Ground-state bootstrap of three planar rotors with ferromagnetic coupling

The angles φⱼ have period 2π, and nⱼ = −i ∂/∂φⱼ has no cut-off. H = 0.5n₁² + n₂² + n₃² + V, with
  V = −6 cos(φ₁ − φ₃) − 6 cos(φ₁ − φ₂) − 6 cos(φ₂ − φ₃) − 4 cos 3φ₂.
Bound the ground energy E₀ on both sides.

Bounds are rounded outwards (lower ones down, upper ones up). Gaps and growth factors come from the printed numbers.

The ground state is invariant under (φ₁, φ₂, φ₃) → (−φ₁, −φ₂, −φ₃). For an angle θ, write i[H, θ] = 2κm with [θ, m] = i, and V′ = i[m, V]. The stationarity of m sin tθ is the recursion 2κt⟨m cos tθ m⟩ = ⟨V′ sin tθ⟩ − ½κt³⟨cos tθ⟩. For instance, at t = 1:
  θ = φ₁ − φ₃: κ = 1.5, m = (n₁ − 2n₃)/3, V′ = 6 sin(φ₁ − φ₃) + 2 sin(φ₁ − φ₂) + 4 sin(φ₂ − φ₃)
    ⟨m cos θ m⟩ = (12 − 3⟨cos(φ₁ − φ₃)⟩ + 8⟨cos(φ₁ − φ₂)⟩ + 4⟨cos(φ₂ − φ₃)⟩ − 12⟨cos(2φ₁ − 2φ₃)⟩ − 4⟨cos(2φ₁ − φ₂ − φ₃)⟩ − 8⟨cos(φ₁ + φ₂ − 2φ₃)⟩)/12
  θ = φ₁ − φ₂: κ = 1.5, m = (n₁ − 2n₂)/3, V′ = 2 sin(φ₁ − φ₃) + 6 sin(φ₁ − φ₂) − 4 sin(φ₂ − φ₃) − 8 sin 3φ₂
    ⟨m cos θ m⟩ = (12 + 8⟨cos(φ₁ − φ₃)⟩ − 3⟨cos(φ₁ − φ₂)⟩ + 4⟨cos(φ₂ − φ₃)⟩ + 16⟨cos(φ₁ + 2φ₂)⟩ − 4⟨cos(2φ₁ − φ₂ − φ₃)⟩ − 12⟨cos(2φ₁ − 2φ₂)⟩ − 8⟨cos(φ₁ − 2φ₂ + φ₃)⟩ − 16⟨cos(φ₁ − 4φ₂)⟩)/12

For a real periodic F, H is the local energy ε = (H exp F)/exp F plus a positive form in the operators ∂ⱼ − ∂ⱼF. Take
  F = 1.3 cos(φ₁ − φ₃) + 0.9 cos(φ₁ − φ₂) + 0.7 cos(φ₂ − φ₃) + 0.3 cos 3φ₂
  ∂₁F = −1.3 sin(φ₁ − φ₃) − 0.9 sin(φ₁ − φ₂)
  ∂₂F = 0.9 sin(φ₁ − φ₂) − 0.7 sin(φ₂ − φ₃) − 0.9 sin 3φ₂
  ∂₃F = 1.3 sin(φ₁ − φ₃) + 0.7 sin(φ₂ − φ₃)
  ε = −2.77 − 4.68 cos(φ₁ − φ₃) − 5.56 cos(φ₁ − φ₂) − 5.185 cos(φ₂ − φ₃) − 0.81 cos(φ₁ + 2φ₂) − 1.3 cos 3φ₂ − 0.63 cos(2φ₂ + φ₃) + 1.2675 cos(2φ₁ − 2φ₃) + 0.585 cos(2φ₁ − φ₂ − φ₃) + 0.6075 cos(2φ₁ − 2φ₂) + 0.91 cos(φ₁ + φ₂ − 2φ₃) + 0.63 cos(φ₁ − 2φ₂ + φ₃) + 0.49 cos(2φ₂ − 2φ₃) + 0.81 cos(φ₁ − 4φ₂) + 0.63 cos(4φ₂ − φ₃) + 0.405 cos 6φ₂
A sum of squares proves ε ≥ −15.7, so E₀ ≥ −15.7.

At level L, an operator O combines products of up to L of V's exponentials, and of up to L − 1 with one nⱼ. Every state has ⟨O†O⟩ ≥ 0, and the ground state is stationary and has ⟨O†[H, O]⟩ ≥ 0 too. The least and greatest ⟨H⟩ that they allow bound E₀, by exactly checked semidefinite duals. The gap is from the lower bound to the best trial energy, relative to the zero-point energy, E₀ − min V ≈ 8.03.

L | operators | lower, from ⟨O†O⟩ alone | lower | upper | gap | seconds
1 | 12 | −14.86 | −14.62 | none | 0.081 | 0.09
2 | 62 | −14.065 | −14.009 | −9.14 | 0.0045 | 6

Trial states give E₀ ≤ −13.59 (a product state) and E₀ ≤ −13.973 (all |nⱼ| ≤ 13). With constraints left out at level 2:

restriction | lower | distance from the best trial energy grows by
no exponential multiplies an nⱼ | −14.13 | ×4.4
only multiples of one term's angle | −14.050 | ×2.1
⟨O†[H, O]⟩ ≥ 0 only at level 1, stationarity kept | −14.046 | ×2.0
no new operator uses φ₁ − φ₃ | −14.016 | ×1.2
no new operator uses φ₂ − φ₃ | −14.021 | ×1.3

The constraints bound other means too. The last two columns are uncertified.

mean of | certified at level 2, with ⟨H⟩ ≤ the trial energy | an optimum of ⟨O†O⟩ ≥ 0 at level 1 | product state
cos(φ₁ − φ₂) | [0.8669, 0.8751] | 0.87 | 0.87
cos(φ₁ − φ₃) | [0.8519, 0.8567] | 0.86 | 0.83
cos(φ₂ − φ₃) | [0.8419, 0.8492] | 0.85 | 0.84
cos 3φ₂ | [0.477, 0.533] | 0.57 | 0.56
n₁² | [1.30, 1.45] | 1.24 | 1.59
n₁n₂ | [−0.398, −0.299] | −0.31 | 0 within 10⁻⁴
n₃² | [1.023, 1.069] | 0.92 | 1.12

The harmonic approximation min V + ½Σω, with min V ≈ −22 and ω ≈ 2.38, 5.27, 9.93, gives −13.21, which is provably too high.